Temple's inequality by Wick ordering in two dimensions

(a) A particle in two dimensions has H = −∇² + V with V = x⁴ + 2y⁴ + x² + xy/4 + y² (ħ²/2m = 1). E₀ is its lowest energy. Enclose E₀ from the mean and variance of H in a Gaussian.
(b) As in (a), with V = x⁴ + 2y⁴ + x² + xy/4 + 4y².

Bounds are rounded outwards (lower ones down, upper ones up), and energy variances are rounded up. Gaps and percentages come from the rounded numbers as printed.

(a) The ground state is unchanged by every reversal of coordinates that keeps V; let E₁ be the next such level. With V₀ = 4x² + 4y²,
  V − V₀ = (x² − y²/4 − 3/2)² + (31/16)(y² − 30/31)² + (1/2)(xy + 1/4)² − 4063/992
V₀'s first such excited state is the one that grows as x² times its Gaussian, at 2 + 2 + 4 + 4 = 12, so E₁ ≥ 12 − 4063/992 > 79/10 = ρ. If E₁ ≥ ρ, then (H − E₀)(H − ρ) ≥ 0, so a state of mean energy η < ρ and variance σ² gives Temple's bounds η − σ²/(ρ − η) ≤ E₀ ≤ η.

If a Gaussian φ² gives x the variance α, the Wick powers :x²: = x² − α, :x³: = x³ − 3αx and :x⁴: = x⁴ − 6αx² + 3α² are orthogonal, with ⟨(:xⁿ:)²⟩ = n!αⁿ. Mixed powers are their products. In them, the constant term of Hφ/φ is η and the rest gives σ².

Take φ = e^(−x² − y²), with variances (1/4, 1/4). Then
  Hφ/φ = x⁴ + 2y⁴ − 3x² + xy/4 − 3y² + 4
    = :x⁴: + 2:y⁴: − (3/2):x²: + (1/4):xy: + 49/16
  σ² = (3/32) + 2²(3/32) + (3/2)²(1/8) + (1/4)²(1/16) ≤ 0.754
with 50% of that from :y⁴:. So η = 49/16 and E₀ ≥ 49/16 − 0.754/(79/10 − 49/16) > 2.906.

Take φ = e^(−7x²/8 − y²), with variances (2/7, 1/4). Then
  Hφ/φ = x⁴ + 2y⁴ − 33x²/16 + xy/4 − 3y² + 15/4
    = :x⁴: + 2:y⁴: − (39/112):x²: + (1/4):xy: + 297/98
  σ² = (384/2401) + 2²(3/32) + (39/112)²(8/49) + (1/4)²(1/14) ≤ 0.56
with 67% of that from :y⁴:. So η = 297/98 and E₀ ≥ 297/98 − 0.56/(79/10 − 297/98) > 2.915.

So 2.915 ≤ E₀ ≤ 3.031, a gap of 3.9% of the zero-point energy. Numerically (uncertified) E₀ ≈ 2.9992. On the same scale the lower bounds 2.906 and 2.915 miss it by 3.1% and 2.8%, and the upper bounds 3.063 and 3.031 by 2.1% and 1.1%.

(b) With V₀ = 4x² + 4y²,
  V − V₀ = (x² − y²/2 − 3/2)² + (7/4)(y² − 3/7)² + (xy + 1/8)² − 1159/448
V₀'s first such excited state is the one that grows as x² times its Gaussian, at 2 + 2 + 4 + 4 = 12, so E₁ ≥ 12 − 1159/448 > 47/5 = ρ.

Take φ = e^(−x² − 3y²/2), with variances (1/4, 1/6). Then
  Hφ/φ = x⁴ + 2y⁴ − 3x² + xy/4 − 5y² + 5
    = :x⁴: + 2:y⁴: − (3/2):x²: + (1/4):xy: − 3:y²: + 181/48
  σ² = (3/32) + 2²(1/54) + (3/2)²(1/8) + (1/4)²(1/24) + 3²(1/18) ≤ 0.952
with 53% of that from :y²:. So η = 181/48 and E₀ ≥ 181/48 − 0.952/(47/5 − 181/48) > 3.601.

Take φ = e^(−5x²/6 − 5y²/4), with variances (3/10, 1/5). Then
  Hφ/φ = x⁴ + 2y⁴ − 16x²/9 + xy/4 − 9y²/4 + 25/6
    = :x⁴: + 2:y⁴: + (1/45):x²: + (1/4):xy: + (3/20):y²: + 277/75
  σ² = (243/1250) + 2²(24/625) + (1/45)²(9/50) + (1/4)²(3/50) + (3/20)²(2/25) ≤ 0.354
with 55% of that from :x⁴:. So η = 277/75 and E₀ ≥ 277/75 − 0.354/(47/5 − 277/75) > 3.631.

So 3.631 ≤ E₀ ≤ 3.694, a gap of 1.7% of the zero-point energy. Numerically (uncertified) E₀ ≈ 3.6757. On the same scale the lower bounds 3.601 and 3.631 miss it by 2.0% and 1.2%, and the upper bounds 3.771 and 3.694 by 2.6% and 0.50%.